A correlation in the three-level solid-on-solid model on the hyperoctagon lattice

The infinite hyperoctagon lattice has sites A, B, C and D in each cell (x,y,z). The bonds are A–B, A–C(1,0,0), A–D(0,0,−1), B–C, B–D, C–D(0,1,0) and their translates, where a bare letter means cell 0. Each site has a height h = 0 to 2, with steps gᵢⱼ = |hᵢ − hⱼ|, and eᵢ is 1 at either wall (h = 0 or 2) and 0 between them. The Boltzmann weight has a factor (1/2)^gᵢⱼ for each bond and (1/2)^eᵢ for each site. Bound ⟨gᵢⱼ⟩ on sites A and C(1,0,0), averaged over the lattice's symmetries, in any periodic Gibbs state.

Bounds are rounded outwards (lower ones down, upper ones up), and the gaps between them come from the printed numbers.

Averaging over lattice symmetries and reflecting the heights keeps a state Gibbs. In a Gibbs state any finite set of free sites has Boltzmann probabilities given its boundary (the Dobrushin–Lanford–Ruelle equations), but the boundary's distribution is unknown. So any quantity's average lies between its least and greatest conditional mean, and terms that average to zero by symmetry may be added to it first. The tables give these conditional means, with one boundary state for each distinct row of means, and in each ⟨X⟩ is the wanted average.

Let site 0 = A be free, with the boundary 1 = B, 2 = C(1,0,0), 3 = D(0,0,−1). Take X = (g₀₁ + g₀₂ + g₀₃)/3, Y = e₀ and V = (e₁ + e₂ + e₃)/3. By symmetry ⟨Y⟩ = ⟨V⟩.
boundary | odds 0:1:2 | X | Y | V | X + (4/11)(Y − V) | X + (21/13)(Y − V)
000 | 64:16:1 | 2/9 | 65/81 | 1 | 134/891 | −0.097
001 | 16:16:1 | 53/99 | 17/33 | 2/3 | 0.480 | 34/117
002 | 4:4:1 | 8/9 | 5/9 | 1 | 0.727 | 0.171
011 | 4:16:1 | 4/9 | 5/21 | 1/3 | 0.410 | 34/117
012 | 1:4:1 | 7/9 | 1/3 | 2/3 | 0.657 | 0.239
111 | 1:16:1 | 1/9 | 1/9 | 0 | 0.152 | 34/117
X + (4/11)(Y − V) is least at 000, so ⟨X⟩ ≥ 134/891. X + (21/13)(Y − V) is greatest at 001, 011 and 111, so ⟨X⟩ ≤ 34/117.

Let sites 0 = A and 1 = B be free, with the boundary 2 = C(1,0,0), 3 = D(0,0,−1), 4 = C, 5 = D. Take X = g₀₁, Y = (e₀ + e₁)/2, V = (e₂ + e₃ + e₄ + e₅)/4 and W = (g₀₂ + g₀₃ + g₁₄ + g₁₅)/4. By symmetry ⟨Y⟩ = ⟨V⟩ and ⟨X⟩ = ⟨W⟩.
boundary | X | Y | V | W | X + (4/15)(Y − V) + (3/22)(X − W) | X + (125/124)(Y − V) − (15/26)(X − W)
0000 | 152/465 | 111/155 | 1 | 10/31 | 0.252 | 0.038
0001 | 49/111 | 19/37 | 3/4 | 18/37 | 0.372 | 0.229
0002 | 134/249 | 45/83 | 1 | 121/166 | 0.390 | 0.187
0011 | 338/645 | 79/215 | 1/2 | 149/430 | 0.513 | 0.288
0012 | 482/753 | 107/251 | 3/4 | 0.571 | 0.563 | 0.274
0022 | 0.89283 | 219/395 | 1 | 46/79 | 0.816 | 0.265
0101 | 44/123 | 13/41 | 1/2 | 45/82 | 0.283 | 0.284
0102 | 62/141 | 17/47 | 3/4 | 147/188 | 0.290 | 0.246
0111 | 122/393 | 27/131 | 1/4 | 183/524 | 0.293 | 0.2886
0112 | 194/465 | 43/155 | 1/2 | 177/310 | 0.337 | 0.282
0202 | 10/21 | 3/7 | 1 | 1 | 0.252 | 0.202
0211 | 22/57 | 5/19 | 1/2 | 11/19 | 0.296 | 0.259
1111 | 34/165 | 7/55 | 0 | 7/55 | 1517/6050 | 0.28891
X + (4/15)(Y − V) + (3/22)(X − W) is least at 1111, so ⟨X⟩ ≥ 1517/6050. X + (125/124)(Y − V) − (15/26)(X − W) is greatest at 1111, so ⟨X⟩ ≤ 0.2890.

Using every such identity gives a linear program for the boundary states' probabilities. Each row below adds one set of free sites, which replaces any that it contains. Gaps are relative to |⟨gᵢⱼ⟩ − 8/9|, the distance from random states, which is 0.604 at the last row's midpoint.
region added | unknowns | ⟨gᵢⱼ⟩ ≥ | ⟨gᵢⱼ⟩ ≤ | gap | time
each single site | 6 | 0.151 | 0.291 | 23% | <0.01 s
A, B | 17 | 0.258 | 0.288 | 5.0% | <0.01 s
A, B, C | 70 | 0.2789 | 0.2868 | 1.3% | 0.03 s
A, B, C, D | 76 | 0.2789 | 0.2867 | 1.3% | 0.04 s
A, B, A(1,0,0), B(1,0,0), C(1,0,0) | 650 | 0.2833 | 0.2865 | 0.53% | 4 s

In row 3, the range is [0.2195, 0.6348] from one region and its own symmetries alone, [0.2641, 0.2917] with identities between single sites and [0.2789, 0.2869] with those between pairs. The largest shifts, in total variation, that each neighbour alone can cause in a site's distribution sum to as much as 3×28/81 ≈ 1.04, so Dobrushin's criterion does not apply. With the weight (1/2)^(gᵢⱼ) changed to w^(gᵢⱼ), row 3 gives [0.0196, 0.0486] at w = 1/5, [0.0974, 0.1032] at w = 1/3, [0.4692, 0.4770] at w = 2/3 and [0.5964, 0.5993] at w = 4/5.